The transverse-field Ising model on an 8-site fragment of the triangular lattice, at Γ = 0.5

With Pauli matrices on 8 sites, H = C − Γ Σ Xᵢ and C = Σ J ZᵢZⱼ over 14 bonds:
J = 1 on 1–2, 1–4, 2–3, 2–4, 2–5, 3–5, 3–6, 4–5, 4–7, 5–6, 5–7, 5–8, 6–8, 7–8
Bound the lowest energy E₀.

Bounds are rounded outwards (lower ones down, upper ones up), and the values g(b) are rounded down before they are summed. Errors come from the printed bounds.

C is least, −6, in 14 configurations, such as {2,6,7} down, which frustrates 1–4, 3–5, 4–5, 5–8. So −6 − 8×0.5 = −10 ≤ E₀ ≤ −6. Give each site half of its bonds' energy, of size at most ½Σ|J|. Xᵢ anticommutes with that, so E₀ ≥ −√(0.5² + 1²) − 4×√(0.5² + 1.5²) − 2×√(0.5² + 2²) − √(0.5² + 3²) ≥ −14.608. That ignores frustration. Sharing out only 0.15C, and bounding the rest by C's minimum, E₀ ≥ −0.85×6 − √(0.5² + 0.15²) − 4×√(0.5² + 0.225²) − 2×√(0.5² + 0.3²) − √(0.5² + 0.45²) ≥ −9.655.

No off-diagonal element is positive, so E₀ ≥ min Hψ/ψ over configurations, for any ψ > 0 (Barta). Take ψ = r^(C/2) with r = 0.64. If flipping site i raises C by 2bᵢ, then Hψ/ψ = Σ g(bᵢ) with g(b) = −b/2 − 0.5×0.64ᵇ, which is at least −3.035 at b = 6, −2.084 at 4, −1.632 at 3, −1.205 at 2, −0.82 at 1, −0.5 at 0, −0.282 at −1, −0.221 at −2, −0.408 at −3, −0.981 at −4, −4.276 at −6. The worst configuration at each value of C:
C | configurations | down spins of the worst | Hψ/ψ
−6 | 14 | {2,6,7} | g(4) + 2g(3) + 2g(1) + 3g(0) ≥ −8.488
−4 | 40 | {1,3,5} | g(4) + 2g(2) + 2g(1) + g(0) + 2g(−1) ≥ −7.198
−2 | 62 | {1,6,7} | 2g(3) + g(2) + g(1) + g(0) + g(−1) + 2g(−2) ≥ −6.513
0 | 56 | {2,6} | g(4) + g(3) + g(1) + g(0) + g(−1) + 2g(−2) + g(−3) ≥ −6.168
2 | 32 | {6,7} | 2g(3) + g(1) + g(−1) + 3g(−2) + g(−4) ≥ −6.01
4 | 24 | {1,3} | g(3) + g(2) + g(0) + g(−1) + g(−2) + 2g(−3) + g(−4) ≥ −5.637
6 | 16 | {2} | g(4) + g(0) + g(−1) + g(−2) + 3g(−3) + g(−4) ≥ −5.292
8 | 8 | {6} | g(3) + 2g(−1) + g(−2) + g(−3) + 3g(−4) ≥ −5.768
10 | 2 | {1} | g(2) + 2g(−2) + 4g(−3) + g(−6) ≥ −7.555
14 | 2 | {} | g(−2) + 4g(−3) + 2g(−4) + g(−6) ≥ −8.091
So Barta's bound is E₀ ≥ −8.488.

The eigenvector certifies −7.60417 ≤ E₀ ≤ −7.60416. It has mean X ≈ 0.53, and weight ≈ 0.82 on the 14 minima of C. Optimized Barta and Rayleigh bounds, with sizes counted after symmetry, and errors from that upper end relative to the 1.60416 that it gains below −6:
  log ψ ∝ C (1 parameter): −8.479 (55%) and −7.350 (16%)
  a weight per bond (8 parameters): −8.107 (31%) and −7.460 (9.0%)
  + ZᵢZⱼ at distance 2 (15 parameters): −7.724 (7.5%) and −7.587 (1.1%)
  + all ZᵢZⱼ (16 parameters): −7.719 (7.2%) and −7.587 (1.1%)
  + any function of each bᵢ (24 parameters): −7.633 (1.8%) and −7.5988 (0.33%)
Minimizing ⟨H⟩ subject only to ⟨O†O⟩ ≥ 0 needs no enumeration. It gives −8.423 (51%; 53 moments) with O spanned by 1 and single Paulis, −8.049 (28%; 121 moments) with bond ZZ too and −7.620 (0.99%; 719 moments, 0.3 s) with all bond strings.

The two simple lower bounds at other fields, each retuned, with wC shared out among the sites and the rest bounded by C's minimum:
Γ | w | anticommutation ≥ | r | Barta ≥ | E₀ ≤
0.25 | 0.05 | −7.83 | 0.56 | −7.15 | −6.67
1 | 0.25 | −13.29 | 0.732 | −11.54 | −10.29
3 | 0.75 | −27.87 | 0.8684 | −25.85 | −24.95
10 | 1 | −81.34 | 0.9535 | −80.68 | −80.32